Replacing the long-range repulsion in o-divinylbenzene by a short-range lower bound

The molecule is C₁₀H₁₀, with the SMILES C=Cc1ccccc1C=C. Its 10 carbons, numbered in that order, have one π orbital each, and the 10 bonds are 1–2–…–10 and 3–8. The Hamiltonian is H = −Σ tᵢⱼhᵢⱼ + U Σ nᵢ↑nᵢ↓ + Σ Vᵢⱼ(nᵢ − 1)(nⱼ − 1), where hᵢⱼ = Σσ (c†ᵢσ cⱼσ + h.c.) hops along a bond. The hopping tᵢⱼ is 2.6 eV on 1–2 and 9–10, 2.2 eV on 2–3 and 8–9, and 2.4 eV on the other bonds, with U = 11.13 eV. The geometry is idealized as flat, with bonds of 1.4 Å, regular rings, radial bonds from the rings and 120° angles in the chains; 1–2–3–8 and 3–8–9–10 are trans. The last sum has each pair of atoms once. At r Å apart, Vᵢⱼ is the Mataga–Nishimoto form U/(1 + Ur/14.4) rounded to 0.01 eV, which at the shortest distances gives 5.35 eV at 1.40 Å, 3.87 eV at 2.425 Å and 3.52 eV at 2.80 Å.

E₀ is the lowest energy of this finite Pariser–Parr–Pople model with 10 π electrons. How much of the repulsion can a short-range model keep, while staying below it as an operator?

Bounds are rounded outwards (lower ones down, upper ones up), and the uniform repulsion W is rounded down. Errors come from the printed numbers.

Up to one-body terms the repulsion is ½Σᵢⱼ Vᵢⱼnᵢnⱼ, with Vᵢᵢ = U. Its rows for inequivalent atoms are:
atom 1: 11.13, 5.35, 3.87, 3.52, 2.62, 2.27, 2.34, 2.88, 2.62, 2.09
atom 2: 5.35, 11.13, 5.35, 3.87, 2.88, 2.62, 2.88, 3.87, 3.52, 2.62
atom 3: 3.87, 5.35, 11.13, 5.35, 3.87, 3.52, 3.87, 5.35, 3.87, 2.88
atom 4: 3.52, 3.87, 5.35, 11.13, 5.35, 3.87, 3.52, 3.87, 2.88, 2.34
atom 5: 2.62, 2.88, 3.87, 5.35, 11.13, 5.35, 3.87, 3.52, 2.62, 2.27

Put xᵢ = nᵢ − 1, so that Σxᵢ = 0; all eigenvalues below are on such neutral vectors. If V − W is positive semidefinite on them, dropping ½x·(V − W)x can only lower the energy. This is Onsager's argument, and it leaves the repulsion W and a one-body potential. The simpler model's ground state, tried in the full H, also gives an upper bound. A uniform on-site W can be as large as V's least eigenvalue, 4.491 eV, whose charge pattern is (0.10, −0.25, 0.51, −0.32, 0.25, −0.25, 0.32, −0.51, 0.25, −0.10). With W = 4.49 eV, the dropped term's mean in H's numerical ground state is spread over V's eigenvectors as follows.

eigenvalue v | ⟨x²⟩ along it | ½(v − 4.49)⟨x²⟩
4.491 | 0.6230 | 0.0003
5.045 | 0.5064 | 0.141
5.047 | 0.4937 | 0.137
5.841 | 0.4466 | 0.302
5.846 | 0.4715 | 0.320
7.865 | 0.1839 | 0.310
8.115 | 0.2301 | 0.417
12.273 | 0.0824 | 0.321
12.574 | 0.0741 | 0.300

A small semidefinite program then chooses, for each of three ranges, a W that is positive semidefinite on neutral vectors and makes that mean nearly least, and V − W ⪰ 0 is checked exactly after rounding. The table has one entry of each symmetry class where some W isn't 0.

atom or pair | V | W on-site | W up to one bond | W up to two bonds
1 | 11.13 | 6.36 | 7.39 | 7.30
2 | 11.13 | 4.19 | 6.51 | 6.64
3 | 11.13 | 4.18 | 5.87 | 6.90
4 | 11.13 | 4.49 | 6.53 | 6.78
5 | 11.13 | 4.73 | 7.08 | 7.97
1–2 | 5.35 | 0 | 1.40 | 1.45
2–3 | 5.35 | 0 | 0.70 | 1.56
3–4 | 5.35 | 0 | 0.94 | 1.16
3–8 | 5.35 | 0 | 0.84 | 1.29
4–5 | 5.35 | 0 | 1.40 | 1.72
5–6 | 5.35 | 0 | 1.51 | 2.28
1–3 | 3.87 | 0 | 0 | 0.48
2–4 | 3.87 | 0 | 0 | 0.11
2–8 | 3.87 | 0 | 0 | 0.46
3–5 | 3.87 | 0 | 0 | 0.25
3–7 | 3.87 | 0 | 0 | 0.03
4–6 | 3.87 | 0 | 0 | 0.48

Each interacting model's energy is certified by Barta's inequality in Lieb's cone of spin-reflection-positive states, in about 0.1 s. The best determinant found, which breaks spin symmetry with |n↑ − n↓| up to 0.56, gives −16.588 eV, which is 2.574 eV above the last row's upper bound. Errors are measured from that bound, as shares of this correlation energy.

W | largest eigenvalue of V − W | dropped term's mean in H's state | Σ⟨nᵢ↑nᵢ↓⟩ in the simpler model | E₀ ≥ | E₀ ≤ | lower bound's error
none (Hartree) | 12.57 | 9.233 | 2.50 | −31.289 | −16.243 | 471%
uniform on-site | 8.08 | 2.248 | 1.79 | −21.675 | −18.857 | 98%
on-site | 7.55 | 1.879 | 1.73 | −21.257 | −18.915 | 81%
up to one bond | 4.26 | 0.659 | 1.62 | −19.852 | −19.130 | 27%
up to two bonds | 3.73 | 0.358 | 1.59 | −19.536 | −19.146 | 15%
all of V | 0.00 | 0.000 | 1.56 | −19.163 | −19.162 | –

Cutting V off in the fluctuations x, while keeping the one-body potential, isn't safe. Taking U alone or U and the bonds' Vᵢⱼ as W leaves least eigenvalues of −6.64 and −7.81 eV in V − W, and gives energies of about −12.987 and −19.696 eV, the first of which is above E₀.